Testing the correlations of five spins 1

Let Cᵢⱼ = ⟨Sᵢ·Sⱼ⟩, with ħ = 1. Does any state have these values?
  (a) C₁₂ = −0.3, C₁₃ = −0.7, C₁₄ = −0.3, C₁₅ = 0.3, C₂₃ = −1.2, C₂₄ = 0, C₂₅ = −0.7, C₃₄ = −1.6, C₃₅ = 1, C₄₅ = −0.8
  (b) C₁₂ = −0.7, C₁₃ = −0.2, C₁₄ = −0.6, C₁₅ = −1.5, C₂₃ = −1.2, C₂₄ = 0, C₂₅ = −0.2, C₃₄ = −0.6, C₃₅ = 0, C₄₅ = −0.1
  (c) C₁₂ = 0.6, C₁₃ = −0.6, C₁₄ = 0, C₁₅ = −1.6, C₂₃ = −1.9, C₂₄ = 0.5, C₂₅ = −0.9, C₃₄ = −1.2, C₃₅ = 0.7, C₄₅ = −1
  (d) C₁₂ = −0.2, C₁₃ = −0.7, C₁₄ = −0.6, C₁₅ = −1, C₂₃ = −0.9, C₂₄ = 0.1, C₂₅ = −0.8, C₃₄ = −0.7, C₃₅ = −0.4, C₄₅ = 0

(a) Each lies in a pair's range, [−2, 1]. The total spin S of a group fixes Σ Sᵢ·Sⱼ over its pairs at [S(S+1) − Σ s(s+1)]/2, and two groups with largest spins a ≥ b have a scalar product of at least −b(a + 1). So sums of C have floors, which the tables test on each group of sites.

For three sites, the sum over all pairs is at least (0 − 3·2)/2, at S = 0. The sum from each site in turn to the rest, such as C₁₂ + C₁₃, is at least (−1)·3.
sites | all pairs ≥ −3 | each site with the rest ≥ −3
1 2 3 | −2.2 | −1, −1.5, −1.9
1 2 4 | −0.6 | −0.6, −0.3, −0.3
1 2 5 | −0.7 | 0, −1, −0.4
1 3 4 | −2.6 | −1, −2.3, −1.9
1 3 5 | 0.6 | −0.4, 0.3, 1.3
1 4 5 | −0.8 | 0, −1.1, −0.5
2 3 4 | −2.8 | −1.2, −2.8, −1.6
2 3 5 | −0.9 | −1.9, −0.2, 0.3
2 4 5 | −1.5 | −0.7, −0.8, −1.5
3 4 5 | −1.4 | −0.6, −2.4, 0.2

For four sites, the sum over all pairs is at least (0 − 4·2)/2, at S = 0. The sum from each site in turn to the rest, such as C₁₂ + C₁₃ + C₁₄, is at least (−1)·4. The three ways of splitting them into two pairs give sums such as C₁₃ + C₁₄ + C₂₃ + C₂₄, of at least (−2)·3.
sites | all pairs ≥ −4 | each site with the rest ≥ −4 | two against two ≥ −6
1 2 3 4 | −4.1 | −1.3, −1.5, −3.5, −1.9 | −2.2, −3.4, −2.6
1 2 3 5 | −1.6 | −0.7, −2.2, −0.9, 0.6 | −2.3, −0.2, −0.7
1 2 4 5 | −1.8 | −0.3, −1, −1.1, −1.2 | −0.7, −0.8, −2.1
1 3 4 5 | −2.1 | −0.7, −1.3, −2.7, 0.5 | −0.6, −2.8, −0.8
2 3 4 5 | −3.3 | −1.9, −1.8, −2.4, −0.5 | −1.3, −4.3, −1

So no state has them: C₁₂ + C₁₃ + C₁₄ + C₂₃ + C₂₄ + C₃₄ = −0.3 − 0.7 − 0.3 − 1.2 − 1.6 = −4.1 is 2.5% beyond its floor.

(b) Each lies in a pair's range, [−2, 1].

sites | all pairs ≥ −3 | each site with the rest ≥ −3
1 2 3 | −2.1 | −0.9, −1.9, −1.4
1 2 4 | −1.3 | −1.3, −0.7, −0.6
1 2 5 | −2.4 | −2.2, −0.9, −1.7
1 3 4 | −1.4 | −0.8, −0.8, −1.2
1 3 5 | −1.7 | −1.7, −0.2, −1.5
1 4 5 | −2.2 | −2.1, −0.7, −1.6
2 3 4 | −1.8 | −1.2, −1.8, −0.6
2 3 5 | −1.4 | −1.4, −1.2, −0.2
2 4 5 | −0.3 | −0.2, −0.1, −0.3
3 4 5 | −0.7 | −0.6, −0.7, −0.1

sites | all pairs ≥ −4 | each site with the rest ≥ −4 | two against two ≥ −6
1 2 3 4 | −3.3 | −1.5, −1.9, −2, −1.2 | −2, −3.1, −1.5
1 2 3 5 | −3.8 | −2.4, −2.1, −1.4, −1.7 | −3.1, −3.4, −1.1
1 2 4 5 | −3.1 | −2.8, −0.9, −0.7, −1.8 | −2.3, −2.3, −1.6
1 3 4 5 | −3 | −2.3, −0.8, −1.3, −1.6 | −2.7, −2.4, −0.9
2 3 4 5 | −2.1 | −1.4, −1.8, −0.7, −0.3 | −0.8, −2.1, −1.3

For five sites, the sum over all pairs is at least (0 − 5·2)/2, at S = 0. The sum from each site in turn to the rest, such as C₁₂ + C₁₃ + C₁₄ + C₁₅, is at least (−1)·5.
sites | all pairs ≥ −5 | each site with the rest ≥ −5
1 2 3 4 5 | −5.1 | −3, −2.1, −2, −1.3, −1.8

So no state has them: C₁₂ + C₁₃ + C₁₄ + C₁₅ + C₂₃ + C₂₄ + C₂₅ + C₃₄ + C₃₅ + C₄₅ = −0.7 − 0.2 − 0.6 − 1.5 − 1.2 − 0.2 − 0.6 − 0.1 = −5.1 is 2.0% beyond its floor.

(c) Each lies in a pair's range, [−2, 1].

sites | all pairs ≥ −3 | each site with the rest ≥ −3
1 2 3 | −1.9 | 0, −1.3, −2.5
1 2 4 | 1.1 | 0.6, 1.1, 0.5
1 2 5 | −1.9 | −1, −0.3, −2.5
1 3 4 | −1.8 | −0.6, −1.8, −1.2
1 3 5 | −1.5 | −2.2, 0.1, −0.9
1 4 5 | −2.6 | −1.6, −1, −2.6
2 3 4 | −2.6 | −1.4, −3.1, −0.7
2 3 5 | −2.1 | −2.8, −1.2, −0.2
2 4 5 | −1.4 | −0.4, −0.5, −1.9
3 4 5 | −1.5 | −0.5, −2.2, −0.3

So no state has them: C₂₃ + C₃₄ = −1.9 − 1.2 = −3.1 is 3.3% beyond its floor.

(d) Each lies in a pair's range, [−2, 1].

sites | all pairs ≥ −3 | each site with the rest ≥ −3
1 2 3 | −1.8 | −0.9, −1.1, −1.6
1 2 4 | −0.7 | −0.8, −0.1, −0.5
1 2 5 | −2 | −1.2, −1, −1.8
1 3 4 | −2 | −1.3, −1.4, −1.3
1 3 5 | −2.1 | −1.7, −1.1, −1.4
1 4 5 | −1.6 | −1.6, −0.6, −1
2 3 4 | −1.5 | −0.8, −1.6, −0.6
2 3 5 | −2.1 | −1.7, −1.3, −1.2
2 4 5 | −0.7 | −0.7, 0.1, −0.8
3 4 5 | −1.1 | −1.1, −0.7, −0.4

For four sites, the sum over all pairs is at least (0 − 4·2)/2, at S = 0. The sum from each site in turn to the rest, such as C₁₂ + C₁₃ + C₁₄, is at least (−1)·4. The three ways of splitting them into two pairs give sums such as C₁₃ + C₁₄ + C₂₃ + C₂₄, of at least (−2)·3.
sites | all pairs ≥ −4 | each site with the rest ≥ −4 | two against two ≥ −6
1 2 3 4 | −3 | −1.5, −1, −2.3, −1.2 | −2.1, −2.4, −1.5
1 2 3 5 | −4 | −1.9, −1.9, −2, −2.2 | −3.4, −2.5, −2.1
1 2 4 5 | −2.5 | −1.8, −0.9, −0.5, −1.8 | −2.3, −1.1, −1.6
1 3 4 5 | −3.4 | −2.3, −1.8, −1.3, −1.4 | −2.7, −2.4, −1.7
2 3 4 5 | −2.7 | −1.6, −2, −0.6, −1.2 | −1.8, −2.4, −1.2

For five sites, the sum over all pairs is at least (0 − 5·2)/2, at S = 0. The sum from each site in turn to the rest, such as C₁₂ + C₁₃ + C₁₄ + C₁₅, is at least (−1)·5.
sites | all pairs ≥ −5 | each site with the rest ≥ −5
1 2 3 4 5 | −5.2 | −2.5, −1.8, −2.7, −1.2, −2.2

So no state has them: C₁₂ + C₁₃ + C₁₄ + C₁₅ + C₂₃ + C₂₄ + C₂₅ + C₃₄ + C₃₅ + C₄₅ = −0.2 − 0.7 − 0.6 − 1 − 0.9 + 0.1 − 0.8 − 0.7 − 0.4 = −5.2 is 4.0% beyond its floor.